Delsarte–Yudin and Cohn–Woo three-point bounds for 11 particles on the sphere S² with the Riesz repulsion 1/r²

N = 11 classical particles lie on the unit sphere in ℝ³, and r is the chord between two. The energy E sums 1/r² over all 55 pairs, and E₀ is its minimum.

Bounds are rounded outwards (lower ones down, upper ones up) after allowing for numerical error, which can move even a round value. The percentages that pairs and triples leave or close come from the printed bounds.

With t = x·y = 1 − r²/2, a pair has f(t) = 1/(2 − 2t). The zonal polynomials of S² are P₁ = t, P₂ = (3t² − 1)/2, P₃ = (5t³ − 3t)/2, P₄ = (35t⁴ − 30t² + 3)/8, P₅ = (63t⁵ − 70t³ + 15t)/8, … By the addition theorem, each structure factor S_k = 1 + (2/11) Σ_pairs P_k(t) is a sum of squares. For h = Σ c_k P_k,
E = 60.5 c₀ − 5.5 h(1) + Σ_pairs (f − h) + 5.5 Σ_(k≥1) c_k S_k,
so E₀ ≥ 60.5 c₀ − 5.5 h(1) if h ≤ f and c₁, c₂, … ≥ 0.

Where should h touch f? The uniform moments are ⟨t^j⟩ = 0, 1/3, 0, 1/5, 0, … If S₁ to S_m vanished, a particle's 10 partners would have Σ t^j = 11⟨t^j⟩ − 1 = −1, 8/3, −1, 6/5, −1, … up to j = m. Rule m, the Gauss or Radau quadrature for these sums, puts w partners at each root t of a polynomial. As f's derivatives are nonnegative, its Hermite interpolant there is an h ≤ f. Each has c_k ≥ 0, and proves E₀ ≥ 5.5 Σ w f. The last column is the rule's own 1 + Σ w P_(m+1)(t), which no real configuration can make negative. All entries are calculated from the unrounded t and w.
m | polynomial | t (w) | f(t) | lower bound | S_(m+1)
1 | 10t + 1 | −1/10 (10) | 0.4545 | 24.99 | −3.9
2 | (t + 1)(27t − 5) | −1 (2.41), 5/27 (7.59) | 0.2500, 0.6136 | 28.93 | −3.4
3 | 21t² + 6t − 5 | −0.651 (4.58), 0.366 (5.42) | 0.3028, 0.7881 | 31.124 | −1.2
4 | (t + 1)(25t² + 2t − 5) | −1 (0.81), −0.489 (4.39), 0.409 (4.8) | 0.2500, 0.3358, 0.8460 | 31.541 | 0.92
At m = 5, 10t³ + 15t² − 3 has a root outside (−1, 1). Rule 4 has S₆ = 4.7, S₇ = −0.66, S₈ = 0.12, S₉ = 0.40, S₁₀ = 1.5. Imposing S_k ≥ 0 up to k = 18 gives 31.566.

For an explicit h of degree 4, round the nodes to −1, −0.5, −0.5, 0.4, 0.4 (doubled where h is tangent). Calculated unrounded and shown to 6 decimals, f's divided differences are
order 0: 0.25, 0.333333, 0.333333, 0.833333, 0.833333
order 1: 0.166667, 0.222222, 0.555556, 1.388889
order 2: 0.111111, 0.37037, 0.925926
order 3: 0.185185, 0.617284
order 4: 0.308642
h = 0.25 + 0.166667(t + 1) + 0.111111(t + 1)(t + 0.5) + 0.185185(t + 1)(t + 0.5)² + 0.308642(t + 1)(t + 0.5)²(t − 0.4)
= 0.487654 + 0.487654t + 0.62037t² + 0.679012t³ + 0.308642t⁴
= 0.756173 + 0.895062 P₁ + 0.589947 P₂ + 0.271605 P₃ + 0.070547 P₄.
Here f − h = (t + 1)(t + 0.5)²(t − 0.4)² f⁽⁵⁾(ξ)/120 ≥ 0, h(1) = 2.58333 and E₀ ≥ 31.54.

Could real particles follow rule 4? Call its shells A, B, C. The polynomials ℓ_a = Σ ℓ_ak P_k that are 1 on shell a and 0 on the others are 0.1852 + 0.1111 P₁ + 0.9259 P₂, 0.1649 − 1.2879 P₁ − 1.4528 P₂, 0.6499 + 1.1768 P₁ + 0.5269 P₂. Sums of their products would be uniform averages, so a pair in shell c, at t, would carry 11 Σ ℓ_ak ℓ_bk P_k(t)/n_k − ℓ_a(1)δ_bc − ℓ_b(1)δ_ac triangles with the other sides a and b, where n_k = 1, 3, 5 counts harmonics. The table uses the unrounded t and ℓ, and takes each triangle on one of its sides.
ab on c | Gram determinant | count
AA on A | −4 | −0.226
AB on A | −2.217 | 0.477
AC on A | −0.349 | −0.436
BB on A | −0.956 | −1.14
BC on A | −0.006 | 5.052
CC on A | −0.669 | 0.179
BB on B | 0.049 | 1.82
BC on B | 0.55 | 1.781
CC on B | 0.263 | 2.077
CC on C | 0.635 | 1.864
The count is negative for AA on A, AC on A and BB on A. The count is positive, although a negative determinant forbids the triangle, for AB on A, BC on A and CC on A.

For three distinct particles x, y, z let u = x·y, v = x·z, p = y·z − uv and q = (1 − u²)(1 − v²). The zonal polynomials of the azimuths about x become Q₀ = 1, Q₁ = p, Q₂ = 2p² − q, Q₃ = 4p³ − 3pq, Q₄ = 8p⁴ − 8p²q + q², Q₅ = 16p⁵ − 20p³q + 5pq², … Averaged over triples, M_k[i, j] = 9⟨u^i v^j Q_k⟩ + ⟨u^(i+j) (1 − u²)^k⟩ is positive semidefinite, by the same addition theorem, and the Gram determinant requires q ≥ p². A semidefinite program adds this up to total degree D, and interval arithmetic verifies its bound.
D | moments | nearest shells t (w) with w > 0.06, uncertified | lower bound | seconds
8 | 40 | …, −0.93 (0.1), −0.67 (1.1), −0.42 (3.4), 0.19 (0.2), 0.42 (4.6) | 31.596 | 0.2
10 | 66 | …, −0.7 (0.6), −0.46 (3.5), −0.02 (0.4), 0.41 (3.9), 0.5 (0.6) | 31.660 | 0.2
12 | 101 | …, −0.54 (1.9), −0.39 (2.2), 0.15 (0.6), 0.42 (4), 0.54 (0.2) | 31.691 | 0.7
14 | 146 | …, −0.62 (0.6), −0.45 (3.3), −0.08 (0.3), 0.28 (0.9), 0.44 (3.8) | 31.706 | 2.0
16 | 203 | …, −0.48 (2.8), −0.34 (0.9), 0.16 (0.5), 0.38 (1.7), 0.46 (2.6) | 31.714 | 15

The best of 1000 numerical descents has, numerically, the point group C2v and 5 kinds of site (4 + 2 + 2 + 2 + 1), with t from −0.999 to 0.516. Its verified energy gives 31.714 ≤ E₀ ≤ 31.835. Pairs alone leave 0.84% of the upper bound. Triples close 11.2% of that at D = 8, 34.9% at D = 10, 46.5% at D = 12, 52.0% at D = 14 and 55.0% at D = 16, leaving 0.38%.

At D = 10 the gain over pairs (uncertified) falls to 94% without M₀, 5% without M₁, 34% without M₂, 28% without M₃ and 86% without M₄. It stays above 95% without any one of q ≥ p² and M₅. At D = 16, S₁ to S₈ are 0.00025, 0.0070, 0.00035, 0.11, 1.1, 3.7, 0.18, 0.19 in the relaxed optimum and 0.00013, 0.0067, 0.022, 0.12, 1.3, 3.3, 0.30, 0.23 in the trial. On the trial, the certificate's slack comes from M₃ (26%), M₄ (20%), M₂ (19%), penalized triangles (17%), M₀ (12%), M₁ (6%) and smaller terms (under 1%). No pair's slack can exceed the gap, so interval bounds on it show that a ground state has every r ≥ 0.51.